Mean-field theory and entanglement in the XY model on a star with four arms

Each site has a spin ½ with Pauli matrices X, Y, Z, and a string is a product of these. Is the lowest energy of a product of single-site states also a lower bound on the lowest eigenvalue E₀?
  H = −4X₁X₂ − 4X₁X₃ − 4X₁X₄ − 2X₁X₅ − 2Y₁Y₂ − 2Y₁Y₃ − 2Y₁Y₄ − Y₁Y₅

Bounds are rounded outwards (lower ones down, upper ones up). Percentages come from the rounded numbers as printed.

Such a product, with Bloch vectors (xᵢ, yᵢ, zᵢ), has the energy E = −4x₁x₂ − 4x₁x₃ − 4x₁x₄ − 2x₁x₅ − 2y₁y₂ − 2y₁y₃ − 2y₁y₄ − y₁y₅. Each vector has length at most 1, so with one Lagrange multiplier for each site,
  L = 14(x₁² + y₁²) + 4(x₂² + y₂²) + 4(x₃² + y₃²) + 4(x₄² + y₄²) + 2(x₅² + y₅²) ≤ 28,
and completing the squares gives
  2E + L = 4(−x₁ + x₂)² + 4(−x₁ + x₃)² + 4(−x₁ + x₄)² + 2(x₁ − x₅)² + (−y₁ + 2y₂)² + (−y₁ + 2y₃)² + (−y₁ + 2y₄)² + (1/2)(−y₁ + 2y₅)² + (21/2)y₁².
So every product of single-site states, and every mixture of them, has E ≥ −14.

Now allow entanglement, and start from the uniform mixture with X₁X₂ = X₁X₃ = X₁X₄ = X₁X₅ = 1. With c = cos θ and s = sin θ, U = exp(iθG/2) has U†PU = cP + i·sPG if P anticommutes with G. Apply U in turn for
  G = Z₁Y₃X₄, c₁ = 40/41, s₁ = −9/41
  G = Z₁Y₂X₃, c₂ = 40/41, s₂ = −9/41
  G = Z₁X₃Y₄, c₃ = 40/41, s₃ = −9/41
Only products of the fixed strings have nonzero means in the starting state, so ⟨X₁X₂⟩ = c₁c₃ = 1600/1681, ⟨X₁X₃⟩ = c₂c₃ = 1600/1681, ⟨X₁X₄⟩ = c₁c₂ = 1600/1681, ⟨X₁X₅⟩ = c₁c₂c₃ = 64000/68921, ⟨Y₁Y₂⟩ = −s₂c₃ = 360/1681, ⟨Y₁Y₃⟩ = −s₁ = 9/41, ⟨Y₁Y₄⟩ = −c₂s₃ = 360/1681, ⟨Y₁Y₅⟩ = 0. This gives ⟨H⟩ = −4·(1600/1681) − 4·(1600/1681) − 4·(1600/1681) − 2·(64000/68921) − 2·(360/1681) − 2·(9/41) − 2·(360/1681) ≤ −14.5746. That is 4.1% deeper than the bound on products. So mean-field theory gives no lower bound, and every ground state is entangled.

On any set of mutually anticommuting strings P, Σ⟨P⟩² ≤ 1, because the operator Σ⟨P⟩P has the mean Σ⟨P⟩² and squares to that same number. These inequalities can be added with weights. The weighted sets
  2 × {X₁X₃, Y₁Y₂}
  1 × {X₁X₂, Y₁Y₃}
  1 × {X₁X₄, Y₁Y₃}
  1 × {X₁X₂, Y₁Y₄}
  1 × {X₁X₅, Y₁Y₄}
  1 × {X₁X₄, Y₁Y₅}
add up to 2⟨X₁X₂⟩² + 2⟨X₁X₃⟩² + 2⟨X₁X₄⟩² + ⟨X₁X₅⟩² + 2⟨Y₁Y₂⟩² + 2⟨Y₁Y₃⟩² + 2⟨Y₁Y₄⟩² + ⟨Y₁Y₅⟩² ≤ 7. By Cauchy–Schwarz, with each squared coupling divided by its coefficient in that sum,
  ⟨H⟩² ≤ 7·(16/2 + 16/2 + 16/2 + 4 + 4/2 + 4/2 + 4/2 + 1) = 245,
so all states have ⟨H⟩ ≥ −7√5 ≥ −15.6525.

Hence −15.6525 ≤ E₀ ≤ −14.5746, a gap of 7.4% of the trial energy's depth below the spectrum's mean (at 0). Numerically (uncertified) E₀ ≈ −14.6671, so the lower bound has 91% of the slack.